Choosing N-representability conditions beyond P, Q and G: 5 electrons in 6 orbitals of MgS⁻ at 5.10 Å

MgS⁻, with its nuclei 5.10 Å apart along z. We keep 5 electrons in 6 localized ROHF/cc-pVTZ orbitals of the doublet, and freeze the other 24. Filled in the mean field: 1 = s(Mg), 2 = py(S). Half filled: 3 = pz(S). Empty: 4 = px(Mg), 5 = py(Mg), 6 = pz(Mg).

H = Σ h_pq E_pq + ½ Σ (pq|rs)(E_pq E_rs − δ_qr E_ps), where E_pq = a_p†a_q + b_p†b_q, and a and b annihilate up and down electrons. Our bounds are for this finite model, defined by these rounded integrals, with h_pq = h_qp, (pq|rs) = (qp|rs) = (rs|pq) and all others zero. All energies are in millihartree.
h11 = −731, h22 = −1096, h33 = −1113, h44 = −583, h55 = −584, h66 = −616, h13 = 11, h16 = −55, h25 = 15, h36 = −30
(11|11) = 277, (11|22) = 99, (11|33) = 103, (11|44) = 253, (11|55) = 253, (11|66) = 251, (22|22) = 434, (22|33) = 390, (22|44) = 99, (22|55) = 100, (22|66) = 115, (33|33) = 445, (33|44) = 103, (33|55) = 103, (33|66) = 121, (44|44) = 255, (44|55) = 226, (44|66) = 226, (55|55) = 255, (55|66) = 226, (66|66) = 256
(14|14) = 56, (15|15) = 56, (16|16) = 53, (23|23) = 24, (36|36) = 4, (45|45) = 14, (46|46) = 15, (56|56) = 15
(11|13) = 4, (11|16) = −4, (11|25) = 3, (11|36) = −8, (22|13) = −5, (22|16) = 19, (22|25) = −11, (22|36) = 23, (33|13) = −6, (33|16) = 21, (33|25) = −9, (33|36) = 27, (44|13) = 3, (44|16) = 4, (44|25) = 2, (44|36) = −7, (55|13) = 3, (55|16) = 4, (55|25) = 3, (55|36) = −7, (66|13) = 1, (66|16) = 12, (66|25) = 2, (66|36) = −9
(12|15) = 1, (13|16) = −3, (14|34) = 1, (14|46) = 4, (15|23) = −1, (15|26) = 1, (15|35) = 1, (15|56) = 4, (23|26) = 2, (23|35) = −1, (23|56) = −1, (25|36) = −1, (34|46) = −1, (35|56) = −1

How cheaply can we bound the energy E of the lowest doublet to within 0.4? The variational 2-RDM (two-electron reduced density matrix) lower bound, or bootstrap, is a semidefinite program. Its unknowns are the one- and two-body moments (expectation values), and it minimizes ⟨H⟩ under conditions that the true state meets. The moments that it finds, the minimizer, need not be those of any state. They can be taken real, and averaged over spin rotations and the changes of orbitals' signs that leave H unchanged. For an open shell, averaging over rotations makes the program smaller but the bound weaker. We start with the sum rules ⟨N⟩ = 5, ⟨E_pq N⟩ = 5⟨E_pq⟩ and ⟨S²⟩ = ¾, and with ⟨O†O⟩ ≥ 0 for every O that removes two electrons (the P condition), adds two (Q) or moves one (G). At each step we try further conditions, going on to larger ones, up to a limit, if none gains much. We shortlist them by their results, and from that list keep the cheapest that meets the target, or else the cheapest that gains at least two thirds as much as the best.

For orbital 1, say, n1 = E11, m1 = 2 − n1, q1 = n1 − 1, S1 is its spin, and z1, s1 and d1 project on zero, single and double occupation. A configuration lists the number of electrons in each orbital. The upper bound comes from a truncated configuration-interaction (CI) trial state, here CI with at most one singly occupied orbital, at −2724.880. Its main configurations, with their weights rounded down, are 221000 92.6%, 021200 2.7%, 021020 2.6%, 021002 1.9%. We build several such states with the help of full CI, which is affordable here, and pick one with a small error. Full CI also guides the search, by showing how much is left to gain. Numbers are computed in floating point unless they are called proved. Proved bounds are rounded outwards. Unproved energies and gains can be off by 1 in their last digit, as we round them so that they add up. Working uses the printed numbers, an expectation value given without working uses the unrounded moments, and a 0 may be a small number rounded.

Step 1. P, Q and G give −2730.966, which leaves a gap of 6.086. We show a few of the moments, rounded, in units of 10⁻⁴. We mostly pick ones that differ a lot from the trial state's, or that a test below depends on.
moment | meaning | trial state | minimizer
m2 | holes in py(S) | 2 | 4295
s3 | pz(S) singly occupied | 9997 | 6868
z2 | py(S) empty | 1 | 5
m1n4 | holes in s(Mg) times electrons in px(Mg) | 1085 | 1570
m1n5 | holes in s(Mg) times electrons in py(Mg) | 1070 | 1621
m2q3 | holes in py(S) times excess electrons in pz(S) | 2 | 3577
E61² | a pair from s(Mg) to pz(Mg) | −2696 | −3315
Against the trial state, the minimizer changes the terms of H that move no electrons by +5.11. Among the others, it saves most on moving a pair from s(Mg) to pz(Mg) (−3.28), then a pair from s(Mg) to py(Mg) (−2.63), then an electron from pz(S) to pz(Mg) (−2.29).

Erdahl's T1 condition is ⟨O†O + OO†⟩ ≥ 0 for any sum O of products of three annihilators. The three-body terms cancel. T2 is like T1, but for products of a creator followed by two annihilators. The negative eigenvalues of the whole T1 matrix, over spin orbitals, add up to −2187 in those units, with most weight on products of the orbitals 136 (62%), 224 (14%), 225 (11%) and 116 (6%). Those of T2 add up to −12554, led by 6†36 (9%), 5†25 (9%), 6†25 (7%) and 6†26 (5%).

To find the numbered tests, we scan thousands of simple inequalities at the minimizer, and pick a few that it breaks, favouring short ones with a large estimated gain.

(1) An odd number of electrons in s(Mg), px(Mg), py(Mg) and pz(Mg) leaves a net spin. With Y = m1 − n4 − n5 − n6 + 1 and T = S1 − S4 − S5 + S6, Y + 2Tz is odd, so its square is at least 1, and averaging over rotations gives 3Y² + 4T² ≥ 3.
⟨Y²⟩ = ⟨1 + 3 m1 − n4 − n5 − n6 + 2 z1 + 2 d4 + 2 d5 + 2 d6 − 2 m1n4 − 2 m1n5 − 2 m1n6 + 2 n4n5 + 2 n4n6 + 2 n5n6⟩ = 10000 + 3(1861) − 1219 − 1106 − 758 + 2(921) + 2(349) + 2(365) + 2(327) − 2(1570) − 2(1621) − 2(1272) + 2(13) + 2(19) + 2(140) = 7842
⟨T²⟩ = ⟨¾ s1 + ¾ s4 + ¾ s5 + ¾ s6 − 2 S1·S4 − 2 S1·S5 + 2 S1·S6 + 2 S4·S5 − 2 S4·S6 − 2 S5·S6⟩ = ¾(20) + ¾(522) + ¾(376) + ¾(105) − 2(34) − 2(32) + 2(−4) + 2(3) − 2(1) − 2(25) ≈ 581
⟨3Y² + 4T² − 3⟩ = 3(7842) + 4(581) − 30000 = −4150, which is impossible. The trial state gives 20.1.

(2) X = m2 − q3, or 3 less the electrons in py(S) and pz(S), takes integer values, so X² ≥ X.
⟨X⟩ = ⟨m2 − q3⟩ = 4295 − 3072 = 1223
⟨X²⟩ = ⟨1 + m2 + 2 z2 − s3 − 2 m2q3⟩ = 10000 + 4295 + 2(5) − 6868 − 2(3577) = 283
⟨½X(X − 1)⟩ = ½(283) − ½(1223) = −470, which is impossible. The trial state gives 1.7.

Braces limit O to some orbitals. Three sets in braces give the orbitals for each of O's three factors. Doublet or quartet limits O to that spin. We can ask that a few orbitals have a positive reduced density matrix, with only the electron numbers and spins that the other orbitals can complete. Its higher moments are new unknowns, shared with any other condition on those orbitals. A triangle inequality says that the probabilities of an occupation pattern on three spin orbitals and of its opposite have a nonnegative sum.
A condition's cost is its number of Lagrange multipliers: one for an equation or inequality, and r(r + 1)/2 for each spin block with r rows, which makes 2034 for P, Q and G. Its least eigenvalue is that of its matrix at the current minimizer, in the moments' units, with a row for each distinct product of operators. Its gain is the rise in the bound when we add it and solve again. A density matrix has a row for each allowed state. Higher moments are chosen to make the least eigenvalue as large as possible, even where kept conditions share them.
To search for good orbitals for a type of condition, we estimate the gains of many choices, solve with up to three of the most promising, and list the best. Other candidates may just take the orbitals of a numbered test. In all we solve with 14 conditions, and list 8.
condition | cost | least eigenvalue | gain
(2) alone | 1 | – | 3.928
(1) alone | 1 | – | 1.672
T1 on {3}{6}{1,3} | 7 | −230 | 0.125
doublet T1 on {3}{1,3}{1,6} | 15 | −213 | 0.112
T1 on {1,3,6} | 37 | −230 | 0.128
T2 on {3,6} | 39 | −222 | 0.170
density matrix of {2,3,6} | 104 | −16 | 5.196
all triangle inequalities | 440 | −273 | 0.337
We keep (2) alone, and the gap falls to 2.158.

Step 2.
moment | meaning | trial state | minimizer
d6 | pz(Mg) doubly occupied | 196 | 267
m2 | holes in py(S) | 2 | 1959
s3 | pz(S) singly occupied | 9997 | 8297
S3·S6 | spin correlation of pz(S) and pz(Mg) | 0 | −384
E63 | an electron from pz(S) to pz(Mg) | −56 | −434

The negative eigenvalues of T1 add up to −1387, led by 136 (43%), 236 (8%), 224 (8%) and 115 (8%). Those of T2 add up to −9621, led by 6†36 (10%), 4†36 (7%), 5†36 (6%) and 6†35 (4%).

(3) While pz(Mg) holds one electron, the other orbitals have spin 0 or 1, to make ½ in all. Then S6·S = ½(S² + S6² − (S − S6)²) is ¾ or −¼. So S6·S ≥ −¼ s6.
⟨S6·S⟩ = ⟨¾ s6 + S1·S6 + S2·S6 + S3·S6 + S4·S6 + S5·S6⟩ = ¾(58) + (−2) + 18 + (−384) + 0 + 0 = −324.5
⟨¼ s6 + S6·S⟩ = ¼(58) + (−324.5) = −310, which is impossible. The trial state gives 2.7.

(4) The spin of pz(S) can couple to pz(Mg) only while that holds one electron, and S3·S6 is −¾ in a singlet and ¼ in a triplet. So S3·S6 ≥ −¾ s6.
⟨¾ s6 + S3·S6⟩ = ¾(58) + (−384) = −340.5, which is impossible. The trial state gives 2.

We solve with 18 conditions, and list 9.
condition | cost | least eigenvalue | gain
(4) alone | 1 | – | 0.479
(3) alone | 1 | – | 0.333
(3) for every choice of orbitals | 6 | – | 0.383
density matrix of {3,6} | 15 | −57 | 0.573
quartet T2 on {1,3,6} | 45 | −240 | 0.584
density matrix of {2,3,6} | 104 | −15 | 1.268
T1 on {1,4,5,6} | 220 | −46 | 0.413
T2 on {1,3,6} | 423 | −240 | 0.655
doublet T1 on {2,3}{1,2,3,6}{1,2,5,6} | 465 | −114 | 0.167
We keep the density matrix of {2,3,6}, and the gap falls to 0.890.

Step 3.
moment | meaning | trial state | minimizer
m2 | holes in py(S) | 2 | 730
q3 | excess electrons in pz(S) | 2 | 627
m1n5 | holes in s(Mg) times electrons in py(Mg) | 1070 | 1155
S1·S3 | spin correlation of s(Mg) and pz(S) | 0 | −173
E51² | a pair from s(Mg) to py(Mg) | −3147 | −3233

The negative eigenvalues of T1 add up to −479, led by 115 (24%), 116 (21%), 114 (20%) and 125 (13%). Those of T2 add up to −6067, led by 1†13 (6%), 1†25 (5%), 1†12 (5%) and 5†36 (4%).

(5) An odd number of electrons in px(Mg), py(Mg) and pz(Mg) leaves a net spin. With Y = 2 m1 − n4 − n5 − n6 − 1 and T = S4 + S5 + S6, Y + 2Tz is odd, so 3Y² + 4T² ≥ 3.
⟨Y²⟩ = ⟨1 + 3 n4 + 3 n5 + 3 n6 + 8 z1 + 2 d4 + 2 d5 + 2 d6 − 4 m1n4 − 4 m1n5 − 4 m1n6 + 2 n4n5 + 2 n4n6 + 2 n5n6⟩ = 10000 + 3(568) + 3(584) + 3(458) + 8(711) + 2(284) + 2(291) + 2(217) − 4(1127) − 4(1155) − 4(867) + 2(8) + 2(49) + 2(84) = 9788
⟨T²⟩ = ⟨¾ s4 + ¾ s5 + ¾ s6 + 2 S4·S5 + 2 S4·S6 + 2 S5·S6⟩ = ¾(0) + ¾(2) + ¾(23) + 2(0) + 2(0) + 2(0) = 18.75
⟨3Y² + 4T² − 3⟩ = 3(9788) + 4(18.75) − 30000 = −561, which is impossible. The trial state gives 31.

(6) W = S1·S3 − S1·S2 vanishes unless s(Mg) has an unpaired electron. If only orbital 3 has one too, W ≥ −¾, and if only 2 has, W ≥ −¼. If both have, W is 0 in the quartet and ±½√3 in the doublets. So, rounding down, W ≥ −⅞ s1.
⟨⅞ s1 + S1·S3 − S1·S2⟩ = ⅞(86) + (−173) − 102 ≈ −200, which is impossible. The trial state gives 0.5.

We solve with 17 conditions, and list 9.
condition | cost | least eigenvalue | gain
(5) alone | 1 | – | 0.038
density matrix of {1,2,3} | 104 | −11 | 0.167
doublet T1 on {4}{1,5,6}{1,3,5,6} | 120 | −54 | 0.163
(6) for every choice of orbitals | 120 | – | 0.019
T1 on {1,2}{2,3}{5,6} | 126 | −20 | 0.000
T1 on {1,4,5,6} | 220 | −38 | 0.099
doublet T2 on {1,6}†{3,5}{1,2,6} | 300 | −20 | 0.086
T2 on {1,5,6} | 423 | −19 | 0.108
T2 on {1,3,6} | 423 | −76 | 0.020
The last addition has cut the gain of T2 on {1,3,6} from 0.655 to 0.020. We keep the density matrix of {1,2,3}, and the gap falls to 0.723.

Step 4.
moment | meaning | trial state | minimizer
d5 | py(Mg) doubly occupied | 268 | 286
m2 | holes in py(S) | 2 | 947
q3 | excess electrons in pz(S) | 2 | 823
S2·S5 | spin correlation of py(S) and py(Mg) | 0 | −60
E52 | an electron from py(S) to py(Mg) | 0 | 10
Against the trial state, the minimizer changes the terms of H that move no electrons by +1.53. Among the others, it saves most on moving an electron from py(S) to py(Mg) (−0.49), then a pair from s(Mg) to py(Mg) (−0.38), then an electron from pz(S) to pz(Mg) (−0.34).

The negative eigenvalues of T1 add up to −385, led by 115 (30%), 116 (23%), 114 (23%) and 225 (10%). Those of T2 add up to −4879, led by 5†36 (5%), 5†25 (5%), 1†11 (4%) and 5†15 (4%).

(7) The spin of py(Mg) can't pair fully with py(S) and pz(Mg) at once. They have spin j ≤ 1, and its product with a spin ½ is at least −(j + 1)/2. So S5·(S2 + S6) ≥ −s5.
⟨s5 + S2·S5 + S5·S6⟩ = 8 + (−60) + 0 = −52, which is impossible. The trial state gives 0.

We solve with 16 conditions, and list 9.
condition | cost | least eigenvalue | gain
(7) alone | 1 | – | 0.030
(7) for every choice of orbitals | 60 | – | 0.034
doublet T1 on {4}{1,5,6}{1,3,5,6} | 120 | −46 | 0.063
T1 on {1,4,5,6} | 220 | −46 | 0.068
quartet T2 on {2,3,5,6} | 300 | −42 | 0.184
T2 on {1,5,6} | 423 | −20 | 0.105
all triangle inequalities | 440 | −36 | 0.033
doublet T2 on {5,6}†{3,5,6}{2,3,5,6} | 465 | −47 | 0.151
T1 on {2,5}{1,2,6}{1,3,5,6} | 480 | −21 | 0.005
We keep quartet T2 on {2,3,5,6}, and the gap falls to 0.539.

Step 5.
moment | meaning | trial state | minimizer
m2 | holes in py(S) | 2 | 588
q3 | excess electrons in pz(S) | 2 | 504
S3·S5 | spin correlation of pz(S) and py(Mg) | 0 | 28
E51² | a pair from s(Mg) to py(Mg) | −3147 | −3213
E54² | a pair from px(Mg) to py(Mg) | 539 | 558

The negative eigenvalues of T1 add up to −159, led by 115 (36%), 114 (28%), 116 (25%) and 236 (3%). Those of T2 add up to −4742, led by 1†25 (11%), 2†11 (7%), 1†11 (5%) and 1†24 (4%).

(8) An orbital that is empty or doubly occupied acts as a spin ½ (Anderson's pseudospin), which adding a pair flips. W = ¼[(n4 − 1)(n5 − 1) + (E45² + E54²)] is a product of the pseudospins of px(Mg) and py(Mg). It is ¼ or −¾ if neither is singly occupied, and otherwise 0. So W ≤ ¼(1 − s5).
⟨¼(1 − s5) − W⟩ = ⟨¼ n4 + ½ d5 − ¼ n4n5 − ½ E54²⟩ = ¼(553) + ½(283) − ¼(13) − ½(558) = −2.5, which is impossible. The trial state gives 0.

(9) The spin of pz(S) can couple to py(Mg) only while that holds one electron. So S3·S5 ≤ ¼ s5.
⟨¼ s5 − S3·S5⟩ = ¼(11) − 28 = −25.25, which is impossible. The trial state gives 0.

T2′ extends T2 by letting each of its two squares add its own single annihilators, on any of the same orbitals, to O.
We solve with 30 conditions, and list 12. From a long list like this one we also drop some at random, but never the best of all.
condition | cost | least eigenvalue | gain
density matrix of {3,5} | 15 | −12 | 0.018
(8) for every choice of orbitals | 30 | – | 0.017
T1 on {1,4,5,6} | 220 | −22 | 0.016
quartet T2 on {1,3,4,6} | 300 | −23 | 0.038
T2 on {1,3,5} | 423 | −34 | 0.060
doublet T2 on {5,6}†{3,5,6}{2,3,5,6} | 465 | −38 | 0.046
T2′ on {2,3,5} | 606 | −36 | 0.095
T1 on {1,4,6}{1,5,6}{3,4,5,6} | 650 | −24 | 0.019
density matrix of {2,3,5,6} | 846 | −1.4 | 0.288
T1 on {1,3,4,5,6} | 875 | −24 | 0.019
T2′ on {2,5}†{1,5}{1,2,3,5,6} | 1008 | −141 | 0.125
T2 on {1,3,5,6} | 2380 | −44 | 0.151
We keep the density matrix of {2,3,5,6}, and the gap falls to 0.251.

These five additions cost 1355, and meet the target. Leaving out each addition in turn would lose 0.000, 0.000, 0.169, 0.000 and 0.288. So quartet T2 on {2,3,5,6}, the costliest that the target can spare, could now be dropped, which would save 300 and leave a gap of 0.251. For comparison, P, Q and G would leave 5.741 with all of T1 at a cost of 2695, or 0.461 with all of T2′ at a cost of 30201.

For the member of the multiplet with Sz = S, which S₊ annihilates, instead of the average over rotations, P, Q and G alone would cost 5772 and leave an energy gap of 4.476.

For the conditions that we kept, the Lagrange multipliers write H as a constant plus terms with nonnegative expectation values (a sum-of-squares certificate, too long to print). Rounding them and the trial state, checking in exact arithmetic and rounding the result outwards proves −2725.131 ≤ E ≤ −2724.880.
Evaluating the certificate in the trial state shows where the remaining gap is, rounded so as to add up: 0.011 in P, 0.007 in Q, 0.176 in G, 0.001 in the density matrix of {2,3,6}, 0.025 in the density matrix of {1,2,3} and 0.031 in the density matrix of {2,3,5,6}. The other conditions have under 0.001 each. Full CI gives −2725.025, so 0.145 of the gap is the trial state's own error.